Anharmonic zero-point energy of NCS⁻

In dimensionless normal coordinates q ∈ ℝ⁴, without rotational and Coriolis terms, model NCS⁻ by H = Σωᵢ(pᵢ² + qᵢ²)/2 + V₃ + V₄ + 0.5Σqᵢ⁶, with pᵢ = −i∂ᵢ. In cm⁻¹, ω₁ = 2139 (C–N stretch), ω₂ = 733 (C–S stretch), ω₃ = 474 (bend) and ω₄ = 474 (bend), and

V₃ = −107q₁³ − 70q₁²q₂ + 43q₁q₂² + 148(q₁q₃² + q₁q₄²) − 35q₂³ + 29(q₂q₃² + q₂q₄²),
V₄ = 7.8q₁⁴ + 4.5q₁²q₂² − 36(q₁²q₃² + q₁²q₄²) + 2.1q₂⁴ − 3.9(q₂²q₃² + q₂²q₄²) + 5.6(q₃⁴ + q₄⁴) + 11q₃²q₄².

These are the leading terms, rounded, of a fit to B3LYP/def2-TZVPPD gradients, and the sextic wall is added by hand. Bound the lowest eigenvalue E. All claims are about this model, not about experiment.

Bounds, including any figure marked "at least", are rounded outwards (lower ones down, upper ones up), and the threshold for t is rounded up. Widths and percentages come from the printed numbers.

The wall is needed. Without it, the potential along q = t(−1, 0, 1, 0) is 1306.5t² − 41t³ − 22.6t⁴, negative beyond t = 6.76, so a wave packet moved out there has arbitrarily low energy.

The harmonic ground state has energy 1910, plus ¾(7.8 + 2.1 + 11.2) + ¼(4.5 − 72 − 7.8 + 11) = −0.25 from V₄ and 3.75 from the wall. So E ≤ 1913.5. At second order, V₃'s mean slopes lower this by 9²/4278 + 58.5²/1466 = 2.353, and its three-quantum states by 5.927 (1.774 from q₁q₃²). The result, 1905.220, is no bound.

For polynomials Wᵢ(q), ‖(∂ᵢ + Wᵢ)ψ‖² ≥ 0 says that pᵢ² ≥ ∂ᵢWᵢ − Wᵢ². So E ≥ L if the potential plus Σωᵢ(∂ᵢWᵢ − Wᵢ²)/2 − L is a sum of squares. A semidefinite program finds W and Gram matrices of sizes 16, 8, 8 and 3, which are then made exact and checked. The slack is the distance from L to the best upper bound, 1905.05, relative to the 8.45 by which the harmonic state lies above that.

terms in Wᵢ | coefficients | L | slack | time
linear | 8 | 1078.7 | 9780% | 200 ms
linear, and qᵢ², qᵢ³ | 14 | 1659.7 | 2900% | 100 ms
any quadratic (without qᵢ³) | 22 | 1671.4 | 2770% | 100 ms
cubic in qᵢ and one other mode | 42 | 1902.6 | 29% | 100 ms
any cubic | 48 | 1902.7 | 28% | 200 ms

Ritz's method gives E ≤ 1911.11 with up to 2 quanta (15 states), 1905.09 with up to 4 quanta (70 states), 1905.06 with up to 6 quanta (210 states) and 1905.05 with up to 14 quanta (3060 states).

The last certificate's largest terms are

W₁ ≈ 0.997q₁ − 0.05q₁² + 0.046q₃² + 0.046q₄² − 0.03q₁q₂
W₂ ≈ 1.007q₂ − 0.072 − 0.047q₂² + 0.02q₁q₂ + 0.02q₃²
W₃ ≈ 0.993q₃ + 0.108q₁q₃ + 0.029q₂q₃ − 0.027q₁²q₃ + 0.009q₃³
W₄ ≈ 0.993q₄ + 0.108q₁q₄ + 0.029q₂q₄ − 0.027q₁²q₄ + 0.009q₄³

To first order, 148q₁q₃² calls for 2·148/3087 = 0.096 as the coefficient of q₁q₃ in W₃; the optimum has 0.11. The dual program is a relaxation: it minimizes the energy over moments of q that obey just these inequalities. The next table gives the fall in L when one Wᵢ alone is kept linear, and uncertified moments for linear W / cubic W / the best Ritz state.

mode | loss | ⟨q⟩ | ⟨q²⟩ | ⟨q⁴⟩
1 (2139) | 360 | −0.170 / −0.006 / −0.005 | 0.993 / 0.510 / 0.508 | 18.30 / 0.80 / 0.77
2 (733) | 27 | 0.033 / 0.080 / 0.079 | 0.571 / 0.511 / 0.508 | 6.54 / 0.78 / 0.78
3 (474) | 1.7 | 0 | 1.141 / 0.505 / 0.501 | 24.08 / 0.80 / 0.75
4 (474) | 1.7 | 0 | 1.141 / 0.505 / 0.501 | 24.08 / 0.80 / 0.75

Of the first row's slack, the second row (one-mode terms) removes 70%, and the fourth (those and pairs of modes) 99.70%. For this model of NCS⁻, 1902.7 ≤ E ≤ 1905.05, a width of 0.12% of E. The harmonic value 1910 is too high by at least 4.9, and the second-order one is too high by at least 0.17. With the wall raised from 0.5, the same methods give [1907.7, 1912.5] (width 4.8) at 1.5 and [1922, 1936] (width 14) at 5.

Gaps and ratios use the printed bounds unless stated. Intermediate decimals and uncertified values are each rounded from full precision. The final lower bound is the row 'any cubic', and needs its whole certificate, not just the terms printed.